A sum of squares for the transverse-field Ising model on an infinite sawtooth chain

Each site has a spin ½ with Pauli matrices X, Y, Z, and a string is a product of these. H is the sum of h over all shifts of the site numbers by multiples of 2. Enclose the ground-state energy per cell, e₀, for
  (a) h = −2Z₁Z₂ − 3Z₁Z₃ − 3Z₂Z₃ − X₁ − 2X₂
  (b) h = −2Z₁Z₂ − 2Z₁Z₃ − Z₂Z₃ − 2X₁ − X₂
  (c) h = Z₁Z₂ + Z₁Z₃ + 2Z₂Z₃ − 5X₁ − X₂

Bounds are rounded outwards (lower ones down, upper ones up). Unless stated otherwise, percentages come from the rounded numbers as printed.

(a) Giving each term its own lowest eigenvalue, e₀ ≥ −11. The aim is to write the energy as a constant plus squares A†A, whose means cannot be negative. H is unchanged by shifts. Average the ground state over them, and write ≃ between operators that then have equal means. In A†A, two strings with real coefficients leave a cross term only if they commute, and a relative factor i reverses that. Take
  A₁ = 9Z₁Z₂ − 8Z₁Z₃ − X₃ − 3iZ₁Y₂
    A₁†A₁ = 155 − 144Z₂Z₃ − 18Z₁Z₂X₃ − 54X₂
  A₂ = 4 − 2Z₁Z₂ − 2Z₁Z₃ − X₃ + iZ₁Y₂
    A₂†A₂ = 26 − 16Z₁Z₂ − 16Z₁Z₃ − 8X₃ + 8Z₂Z₃ + 4Z₁Z₂X₃ − 4X₂ ≃ 26 − 16Z₁Z₂ − 16Z₁Z₃ − 8X₁ + 8Z₂Z₃ + 4Z₁Z₂X₃ − 4X₂
Let W = 2A₁†A₁ + 9A₂†A₂, and compare it with the energy term by term:
operator | coefficient in W | in 72h
Z₁Z₂ | 9·(−16) = −144 | −144
Z₁Z₃ | 9·(−16) = −144 | −216
Z₂Z₃ | 2·(−144) + 9·8 = −216 | −216
X₁ | 9·(−8) = −72 | −72
X₂ | 2·(−54) + 9·(−4) = −144 | −144
Z₁Z₂X₃ | 2·(−18) + 9·4 = 0 | 0
1 | 2·155 + 9·26 = 544 | 0
So 72h ≃ W − 544 − 72Z₁Z₃. As ⟨W⟩ ≥ 0 and no string's mean exceeds 1 in size, e₀ ≥ (−544 − 72)/72 = −77/9 ≥ −8.5556.

For an upper bound, take the state (unnormalized, with Z = 1 on ↑), repeated every two sites:
  5|↑↑⟩ + |↓↑⟩ on sites 2 and 3, with ⟨X₂⟩ = 5/13, ⟨Z₂⟩ = ⟨Z₂Z₃⟩ = 12/13, ⟨X₃⟩ = 0, ⟨Z₃⟩ = 1
A term's mean is the product of its parts' means in the blocks. This gives ⟨h⟩ = −2·(12/13) − 3 − 3·(12/13) − 2·(5/13) = −109/13 ≤ −8.3846.

Hence −8.5556 ≤ e₀ ≤ −8.3846, a gap of 2.0% of the trial energy's depth below the spectrum's mean (at 0). A ring of 12 sites gives −8.433 (uncertified). Of the unrounded lower bound's slack in that ring, in shares rounded to add up, the squares in turn hold 7%, 86%, and the leftover terms 7%.

(b) Term by term, e₀ ≥ −8. Average as before. Take
  A₁ = 10Z₃Z₄ − X₄ − 6iY₃Z₄ + 2iY₃Z₅ − 7Z₁Z₄ − 3Z₂Z₄
    A₁†A₁ = 199 − 120X₃ + 40X₃Z₄Z₅ − 140Z₁Z₃ − 60Z₂Z₃ + 12Y₃Y₄ − 24Z₄Z₅ + 42Z₁Z₂ ≃ 199 − 120X₁ + 40X₁Z₂Z₃ − 140Z₁Z₃ − 84Z₂Z₃ + 12Y₁Y₂ + 42Z₁Z₂
  A₂ = 5 − 5Z₁Z₂ − 2X₂ + iY₁Z₂ + iY₁Z₃
    A₂†A₂ = 56 − 50Z₁Z₂ − 20X₂ − 10X₁ − 10X₁Z₂Z₃ − 4Y₁Y₂ + 2Z₂Z₃
Let W = A₁†A₁ + 4A₂†A₂:
operator | in W | in 80h
Z₁Z₂ | 42 + 4·(−50) = −158 | −160
Z₁Z₃ | −140 | −160
Z₂Z₃ | −84 + 4·2 = −76 | −80
X₁ | −120 + 4·(−10) = −160 | −160
X₂ | 4·(−20) = −80 | −80
X₁Z₂Z₃ | 40 + 4·(−10) = 0 | 0
Y₁Y₂ | 12 + 4·(−4) = −4 | 0
1 | 199 + 4·56 = 423 | 0
So 80h ≃ W − 423 − 2Z₁Z₂ − 20Z₁Z₃ − 4Z₂Z₃ + 4Y₁Y₂. Thus e₀ ≥ (−423 − 2 − 20 − 4 − 4)/80 = −5.6625.

For an upper bound, take these blocks side by side, repeated every two sites:
  |↑⟩ + 7|↓⟩ on site 1, with ⟨X₁⟩ = 7/25, ⟨Z₁⟩ = −24/25
  |↑⟩ + 6|↓⟩ on site 2, with ⟨X₂⟩ = 12/37, ⟨Z₂⟩ = −35/37
This gives ⟨h⟩ = −2·(−24/25)·(−35/37) − 2·(−24/25)·(−24/25) − (−35/37)·(−24/25) − 2·(7/25) − 12/37 ≤ −5.4518.

Hence −5.6625 ≤ e₀ ≤ −5.4518, a gap of 3.9% of the trial energy's depth below the spectrum's mean (at 0). A ring of 12 sites gives −5.457. The squares hold 47%, 15%, and the leftover terms 38%.

(c) Term by term, e₀ ≥ −10. Average as before. Take
  A₁ = 9 + 2Z₃Z₄ + 8Z₄Z₅ − 7X₄ − 6iZ₄Y₅ − Z₂Z₄
    A₁†A₁ = 235 + 36Z₃Z₄ + 144Z₄Z₅ − 126X₄ − 18Z₂Z₄ + 32Z₃Z₅ − 4Z₂Z₃ − 96X₅ − 16Z₂Z₅ + 84Y₄Y₅ ≃ 235 + 36Z₁Z₂ + 140Z₂Z₃ − 126X₂ − 18Z₂Z₄ + 32Z₁Z₃ − 96X₁ − 16Z₂Z₅ + 84Y₂Y₃
  A₂ = Z₂ + 6Z₃ + Z₄ + Z₅ + iY₂ − 6iY₃
    A₂†A₂ = 76 + 12Z₂Z₃ + 2Z₂Z₄ + 2Z₂Z₅ + 2X₂ + 12Z₃Z₄ + 12Z₃Z₅ − 72X₃ + 2Z₄Z₅ − 12Y₂Y₃ ≃ 76 + 14Z₂Z₃ + 2Z₂Z₄ + 2Z₂Z₅ + 2X₂ + 12Z₁Z₂ + 12Z₁Z₃ − 72X₁ − 12Y₂Y₃
Let W = A₁†A₁ + 7A₂†A₂:
operator | in W | in 120h
Z₁Z₂ | 36 + 7·12 = 120 | 120
Z₁Z₃ | 32 + 7·12 = 116 | 120
Z₂Z₃ | 140 + 7·14 = 238 | 240
X₁ | −96 + 7·(−72) = −600 | −600
X₂ | −126 + 7·2 = −112 | −120
Z₂Z₄ | −18 + 7·2 = −4 | 0
Z₂Z₅ | −16 + 7·2 = −2 | 0
Y₂Y₃ | 84 + 7·(−12) = 0 | 0
1 | 235 + 7·76 = 767 | 0
So 120h ≃ W − 767 + 4Z₁Z₃ + 2Z₂Z₃ − 8X₂ + 4Z₂Z₄ + 2Z₂Z₅. Thus e₀ ≥ (−767 − 4 − 2 − 8 − 4 − 2)/120 = −787/120 ≥ −6.5584.

For an upper bound, take the state, repeated every two sites:
  3|↑↑⟩ + 4|↑↓⟩ + 4|↓↑⟩ + 3|↓↓⟩ on sites 2 and 3, with ⟨X₂⟩ = ⟨X₃⟩ = 24/25, ⟨Z₂⟩ = ⟨Z₃⟩ = 0, ⟨Z₂Z₃⟩ = −7/25
This gives ⟨h⟩ = 2·(−7/25) − 5·(24/25) − 24/25 = −6.32.

Hence −6.5584 ≤ e₀ ≤ −6.32, a gap of 3.8% of the trial energy's depth below the spectrum's mean (at 0). A ring of 12 sites gives −6.415. The squares hold 8%, 21%, and the leftover terms 71%.